Pairing the squares of a quadratic Hamiltonian

A particle in the plane has coordinates x, y and momenta p, q, with [x, p] = [y, q] = i. Find the lowest energy E₀ of H = (p − 2y)² + q² + (2x)² + (3y − 2x)².

E₀ is rounded down, and the product state's energy is rounded up. Percentages come from the rounded numbers as printed.

Number the squared operators in order, with [Lⱼ, Lₖ] = icⱼₖ. Then Lⱼ² + Lₖ² ≥ |cⱼₖ|, the difference being (Lⱼ ± iLₖ)†(Lⱼ ± iLₖ). The pairings give
  c₁₂ = −2 and c₃₄ = 0: H ≥ 2
  c₁₃ = −2 and c₄₂ = 3: H ≥ 5
  c₁₄ = 2 and c₂₃ = 0: H ≥ 2

Rotating L₂, L₃ and L₄ keeps H, and turns the first pairing's bound into n·(e ± b) for any unit vector n, where e and b are the two columns above. A rotation of all four makes two pairs that commute with each other, so the best n is sharp. Here e + b = (−2, 1, 2) and e − b = (−2, −5, 2), with squared lengths 9 and 33. So E₀ = √33 > 5.744.

With symmetrized products, H = 8x² − 12xy + 13y² − 4yp + p² + q². The best centred product state has √(8·1) + √(13·1) = 2√2 + √13 < 6.434, which is 12% too high, while the best plain pairing, 5, is 13% too low.